Casimir bounds for Fe₁₂ as a ring of 3 linked cubanes

All 12 sites are Fe³⁺ (s = 5/2). H = Σ J Sᵢ·Sⱼ over 21 bonds (model values, cm⁻¹):
J = 60 on 1–2, 1–3, 1–4, 2–3, 2–4, 3–4, 5–6, 5–7, 5–8, 6–7, 6–8, 7–8, 9–10, 9–11, 9–12, 10–11, 10–12, 11–12
J = 40 on 1–12, 4–5, 8–9
Bound E₀, the lowest of its 2.2×10⁹ energies, by splitting H into solvable pieces.

Bounds are rounded outwards (lower ones down, upper ones up). Gaps, the slack and its shares come from the printed numbers.

If H is a sum of pieces, E₀ is at least the sum of their lowest eigenvalues. S(A) sums the spins on the sites A, so S(A)² = Σ s(s+1) + 2Σ Sᵢ·Sⱼ. Two such spins of sizes a and b, coupled to c (written a ⊗ b → c), have S(A)·S(B) = [c(c+1) − a(a+1) − b(b+1)]/2. Images are under the 48 symmetries generated by (6 7), (10 11), (2 3), (1 4)(5 12)(6 10)(7 11)(8 9) and (1 5 9)(2 6 10)(3 7 11)(4 8 12).

Minimizing each bond, E₀ ≥ −18×60×(5/2)×(5/2 + 1) − 3×40×(5/2)×(5/2 + 1) = −10500. That would need S₁·S(2,3,4,12) = −4×8.75 = −35, below its minimum −27.5.

A star is a site with some of its neighbours. A linear program shares the couplings among stars:
  20 S₁·S(2,3,4,12) ≥ −20×(5/2)×(10 + 1) = −550 [6 images]
  10 S₁·S(2,3,4) ≥ −10×(5/2)×(15/2 + 1) = −212.5 [6 images]
  30 S₂·S(1,3,4) ≥ −30×(5/2)×(15/2 + 1) = −637.5 [6 images]
Pairs in several pieces get their full J: 30 + 20 + 10 = 60 on 1–2; 2×20 + 2×10 = 60 on 1–4; 2×20 = 40 on 1–12; 2×30 = 60 on 2–3 (and pairs equivalent by symmetry). So E₀ ≥ −6×550 − 6×212.5 − 6×637.5 = −8400. No weights do better: ⟨Sᵢ·Sⱼ⟩ = −7.5 on 1–2, 1–3, 2–4, 3–4, 5–6, 5–7, 6–8, 7–8, 9–10, 9–11, 10–12, 11–12; −6.25 on 1–4, 1–12, 2–3, 4–5, 5–8, 6–7, 8–9, 9–12, 10–11 obeys all such inequalities at this energy. But it makes S(1,2,3,4)² = 35 + 2×(−4×7.5 − 2×6.25) = −50, below its minimum 0.

Adding triangles and tetrahedra:
  30 S(1,2,3,4)² ≥ 0; likewise S(5,6,7,8)² and S(9,10,11,12)²
  40 S₁·S₁₂ ≥ −40×(5/2)×(5/2 + 1) = −350; likewise S₄·S₅ and S₈·S₉
Subtract the squares' s(s+1) terms, 360×8.75 = 3150. So E₀ ≥ −3×350 − 3150 = −4200. Bicliques such as S(1,2)·S(3,4) gain nothing.

S(A)², S(B)² and S(A)·S(B) commute, so mixed pieces are solvable too, bonded or not:
  15.4 S₁·S(2,3,4,12) + 3.2 S(2,3,4,12)² is least at 5/2 ⊗ 6 → 7/2: 15.4×(−17.5) + 3.2×42 = −135.1 [6 images]
  −3.2 S₁·S(9,10,11,12) + 4 S(9,10,11,12)² is least at 5/2 ⊗ 1 → 7/2: −3.2×2.5 + 4×2 = 0 [6 images]
  −3.2 S(1,12)·S(2,3,4) + 3.9 S(1,12)² + 0.4 S(2,3,4)² is least at 3 ⊗ 15/2 → 21/2: −3.2×22.5 + 3.9×12 + 0.4×63.75 = 0.3 [6 images]
  24.6 S(1,4)·S(2,3) + 9.8 S(1,4)² + 14.8 S(2,3)² is least at 5 ⊗ 4 → 1: 24.6×(−24) + 9.8×30 + 14.8×20 = −0.4 [3 images]
Pairs in several pieces get their full J: 24.6 + 15.4 + 2×8 + 6.4 + 0.8 − 3.2 = 60 on 1–2; 19.6 + 2×15.4 + 2×8 − 2×3.2 = 60 on 1–4; 6.4 − 2×3.2 = 0 on 1–5, 1–10; 2×15.4 + 2×7.8 − 2×3.2 = 40 on 1–12; 29.6 + 2×8 + 2×6.4 + 2×0.8 = 60 on 2–3 (and pairs equivalent by symmetry). Subtract the squares' s(s+1) terms, 374.4×8.75 = 3276. So E₀ ≥ −6×135.1 + 6×0.3 − 3×0.4 − 3276 = −4086.

Any state's mean energy bounds E₀ from above. A collinear state with 2, 3, 5, 6, 9, 12 down frustrates 1–4, 2–3, 5–6, 7–8, 9–12, 10–11 and gives −12×375 − 3×250 + 6×375 = −3000. In a coupled state Sᵢ acts as gᵢS(A) (projection theorem), with g = 1 at first. Joining A to B adds the energy K times the product S(A)·S(B), where K = Σ J gᵢgⱼ over the bonds between them:
  Align S(1,9) to 5: g = 1/2.
  Align S(4,8) to 5: g = 1/2.
  S₂ with S₃, 5/2 ⊗ 5/2 → 0: product (0 − 8.75 − 8.75)/2 = −8.75, K = 60, energy −525.
  S(4,8) with S₅, 5 ⊗ 5/2 → 5/2: product (8.75 − 30 − 8.75)/2 = −15, K = 40×(1/2) + 60×(1/2) = 50, energy −750; g scales by (30 − 15)/8.75 = 12/7 and −5/7.
  S₆ with S₇, 5/2 ⊗ 5/2 → 0: product (0 − 8.75 − 8.75)/2 = −8.75, K = 60, energy −525.
  S(1,9) with S₁₂, 5 ⊗ 5/2 → 5/2: product (8.75 − 30 − 8.75)/2 = −15, K = 40×(1/2) + 60×(1/2) = 50, energy −750; g scales by (30 − 15)/8.75 = 12/7 and −5/7.
  S₁₀ with S₁₁, 5/2 ⊗ 5/2 → 0: product (0 − 8.75 − 8.75)/2 = −8.75, K = 60, energy −525.
  S(1,9,12) with S(4,5,8), 5/2 ⊗ 5/2 → 0: product (0 − 8.75 − 8.75)/2 = −8.75, K = 60×(6/7)×(6/7) + 40×(6/7)×(6/7) = 3600/49, energy −4500/7.
So E₀ ≤ −3×525 − 2×750 − 4500/7 = −26025/7, with S = 0.

method | certified E₀ | relative gap to −3782.4
21 bonds | ≥ −10500.0 | 178%
+ 90 stars | ≥ −8400.0 | 122%
+ 15 triangles and tetrahedra | ≥ −4200.0 | 11%
+ 9 bicliques | ≥ −4200.0 | 11%
21 pieces as above | ≥ −4086.0 | 8.0%
best mixed pieces found on pairs, ≤ 6 connected sites, stars or bicliques (0.1 s) | ≥ −4084.7 | 8.0%
SDP, ⟨O†O⟩ ≥ 0 for O linear in the spins (9 moments, <0.1 s) | ≥ −4200.1 | 11%
SDP, O quadratic (176 moments, 0.2 s) | ≥ −3791.0 | 0.23%
collinear | ≤ −3000.0 | 21%
coupled | ≤ −3717.8 | 1.7%
matrix-product state (80 multiplets kept, S = 0, 5 s) | ≤ −3782.4 | 0

Uncertified ⟨Sᵢ·Sⱼ⟩, averaged over images, in the matrix-product state (coupled state in brackets): 0.00 (0.00) on 1–2, −7.65 (−7.14) on 1–4, −6.92 (−7.14) on 1–12, −8.75 (−8.75) on 2–3. The last split's slack, −3782.4 + 4086 = 303.6, divides among its pieces by how far their means in that state (from unrounded correlations) exceed their minima:
piece | mean | minimum | share with images
−3.2 S(1,12)·S(2,3,4) + 3.9 S(1,12)² + 0.4 S(2,3,4)² | 23.7 | 0.3 | 46%
−3.2 S₁·S(9,10,11,12) + 4 S(9,10,11,12)² | 12.4 | 0 | 25%
24.6 S(1,4)·S(2,3) + 9.8 S(1,4)² + 14.8 S(2,3)² | 21.6 | −0.4 | 22%
15.4 S₁·S(2,3,4,12) + 3.2 S(2,3,4,12)² | −131.3 | −135.1 | 8%
Rounding makes the shares total 101%.